One electron in HeH₂³⁺, with neighbouring nuclei 0.8 bohr apart

Nuclei of charges 2, 1 and 1 are fixed with the last two 0.8 bohr from the first, at a right angle. In atomic units and in the continuum, an electron has h = −∇²/2 − Σ Zₖ/rₖ. Bound its lowest level E.

Final and intermediate bounds are rounded outwards (lower ones down, upper ones up), with their coefficients and those of P rounded in the safe direction and distances between nuclei down. Gaps come from the printed bounds.

1. The united atom. With kinetic shares 1/2, 1/4, 1/4, h is an average of atoms of charge 4, so E ≥ −4²/2 = −8.

2. One function on each nucleus. With K = (κ² − ∇²)/2, each 1/rₖ is K/κ on e^(−κrₖ) and at most K/(2κ) on its K-orthogonal complement (Coulomb Sturmians). In K's inner product their normalized overlap is S = (1 + κd)e^(−κd) at distance d. So h's nth level is at least −κ²/2 if Σ Zₖ + λₙ ≤ 2κ, where λₙ is the nth largest eigenvalue of SₖₗZₗ.
At κ = 3.15, S is at most 0.2833 (d = 0.8) and 0.1293 (d = 0.8√2), and λ₁ is at most the largest row sum with the weights 1, 0.49, 0.49:
nucleus 1: 2 + 0.98·0.2833 ≤ 2.278
nuclei 2 and 3: 1 + (2·0.2833 + 0.49·0.1293)/0.49 ≤ 2.286
As 4 + 2.286 ≤ 2·3.15, E ≥ −3.15²/2 ≥ −4.962.

3. Sharing between pairs of nuclei. Take a charge 1 from each end of 1–2, 1–3, and share the kinetic energy in proportion to charge. That makes h an average of diatomics h′ with charges 2 and 2. Let R be a diatomic's length, and r₁ and r₂ the distances to its ends. Put ξ = (r₁ + r₂)/R, η = (r₂ − r₁)/R, x = η² and ψ = (ξ + c)^σ·e^(−pξ)P(x), with σ = 4R/(2p) − 1. Then h′ψ/ψ + 2p²/R² = (GP/P − f)/(2r₁r₂), where y = 1/(ξ + c),
f = σ[2pc + σ + 1 − 2(p(c² − 1) + cσ)y + (σ − 1)(c² − 1)y²] and GP = (1 − x)(p²P − 2P′ − 4xP″) + 4xP′.
By Barta's inequality, P > 0 and GP ≥ P·max f prove that h′ is at least −2p²/R². P comes from the power series, and a polynomial is nonnegative on [0, 1] if its coefficients' running sums are.
R = 0.8, p = 1.25: σ = 3.2/2.5 − 1 = 0.28, and c = 0.9 gives f ≤ 0.989 − 0.008y + 0.039y² ≤ 0.996 for 0 < y ≤ 1/1.9. P = 1 + 0.283x + 0.024x² has GP − 0.996P = 0.0005 + 0.0078195x + 0.0514085x² − 0.0375x³, with running sums 0.0005, 0.0083195, 0.059728, 0.022228. So h′ ≥ −2·1.25²/0.8² ≥ −4.883.
Hence E ≥ −4.883.

4. A trial state. Put (2 + s)e^(−s) at nucleus 1, with s = 3r. Its kinetic energy is (7/26)·3², and its potential is 3·v(s), with v = 1/s − (1/s + 33/26 + 7s/13 + s²/13)e^(−2s).
Charge 2 at the centre: v = 19/26.
Charge 2 at distance 0.8: s = 2.4 and v ≥ 0.38851.
So E ≤ (7/26)·3² − 3·(2·(19/26) + 2·0.38851) ≤ −4.292.

Result: −4.883 ≤ E ≤ −4.292. Relative to the trial state's total binding, 4.292, the gaps are 86.4% (united atom), 15.6% (Sturmians) and 13.8% (pairs of nuclei). A Gaussian basis gives −4.461 (uncertified), 0.422 above the lower bound and 0.169 below the upper. The nuclei repel by 4/0.8 + 1/(0.8√2) ≥ 5.883, so the total is at least 1, above the −2 of separated nuclei.

Second case. Nuclei of charges 2, 1 and 1 are fixed with the last two 1.65 bohr from the first, at a right angle.

1. The united atom. As in the last case.

2. One function on each nucleus.
At κ = 3.01, S is at most 0.0416 (d = 1.65) and 0.0072 (d = 1.65√2), and λ₁ is at most the largest row sum with the weights 1, 0.083, 0.083:
nucleus 1: 2 + 0.166·0.0416 ≤ 2.007
nuclei 2 and 3: 1 + (2·0.0416 + 0.083·0.0072)/0.083 ≤ 2.010
As 4 + 2.010 ≤ 2·3.01, E ≥ −3.01²/2 ≥ −4.531.

3. A ball around each nucleus. For any vector field F, −∇² ≥ div F − F². Take F outward, of size Z(1 − x²) with x = r/a, in disjoint balls of radius a, and zero outside. In a ball that leaves the potential −W, with W ≤ Z²(1 − x²)²/2 + 2Zx/a + Σ Zₖ/(dₖ − ax), summed over the other nuclei at distances dₖ. That sum is convex, so it lies below its chord. The resulting quartic is convex for x ≥ 0.6, and below that x² − x⁴/2 ≥ 0.82x². Outside the balls the attraction is harmonic, so it peaks on a surface, where it's below W. Hence E ≥ −max W.
Nucleus 1, a = 0.99: the chord runs from 2/1.65 ≤ 1.213 to 2/0.66 ≤ 3.031, so
W ≤ 3.213 + 5.859x − 4x² + 2x⁴ ≤ max(3.213 + 0.6·5.859 − 0.36·3.28, 7.072) = 7.072.
Nuclei 2 and 3, a = 0.66: the chord runs from 2/1.65 + 1/2.333 ≤ 1.641 to 2/0.99 + 1/1.673 ≤ 2.618, so
W ≤ 2.141 + 4.008x − x² + x⁴/2 ≤ max(2.141 + 0.6·4.008 − 0.36·0.82, 5.649) = 5.649.
So E ≥ −7.072.

4. A trial state. Put e^(−s) at nucleus 1, with s = 2r. Its kinetic energy is (1/2)·2², and its potential is 2·v(s), with v = 1/s − (1/s + 1)e^(−2s).
Charge 2 at the centre: v = 1.
Charge 2 at distance 1.65: s = 3.3 and v ≥ 0.30125.
So E ≤ (1/2)·2² − 2·(2 + 2·0.30125) = −3.205.

Result: −4.531 ≤ E ≤ −3.205. Relative to the trial state's total binding, 3.205, the gaps are 150% (united atom), 41.4% (Sturmians) and 121% (balls). The nuclei repel by 4/1.65 + 1/(1.65√2) ≥ 2.852, so the total is at least −1.679, above the −2 of separated nuclei.

Third case. Nuclei of charges 2, 1 and 1 are fixed with the last two 3 bohr from the first, at a right angle.

1. The united atom. As in the last case.

2. A ball around each nucleus.
Nucleus 1, a = 1.8: the chord runs from 2/3 ≤ 0.6667 to 2/1.2 ≤ 1.667, so
W ≤ 2.6667 + 3.223x − 4x² + 2x⁴ ≤ max(2.6667 + 3.223²/(4·3.28), 3.8897) ≤ 3.890.
Nuclei 2 and 3, a = 1.2: the chord runs from 2/3 + 1/4.242 ≤ 0.9025 to 2/1.8 + 1/3.042 ≤ 1.440, so
W ≤ 1.4025 + 2.205x − x² + x⁴/2 ≤ max(1.4025 + 0.6·2.205 − 0.36·0.82, 3.1075) ≤ 3.108.
So E ≥ −3.89.

3. A trial state. Put e^(−s) at nucleus 1, with s = 2r. Its kinetic energy is (1/2)·2², and its potential is 2·v(s), with v = 1/s − (1/s + 1)e^(−2s).
Charge 2 at the centre: v = 1.
Charge 2 at distance 3: s = 6 and v ≥ 0.16665.
So E ≤ (1/2)·2² − 2·(2 + 2·0.16665) ≤ −2.666.

Result: −3.89 ≤ E ≤ −2.666. Relative to the trial state's total binding, 2.666, the gaps are 200% (united atom) and 45.9% (balls). The nuclei repel by 4/3 + 1/(3√2) ≥ 1.569, so the total is at least −2.321, which doesn't exclude binding below −2.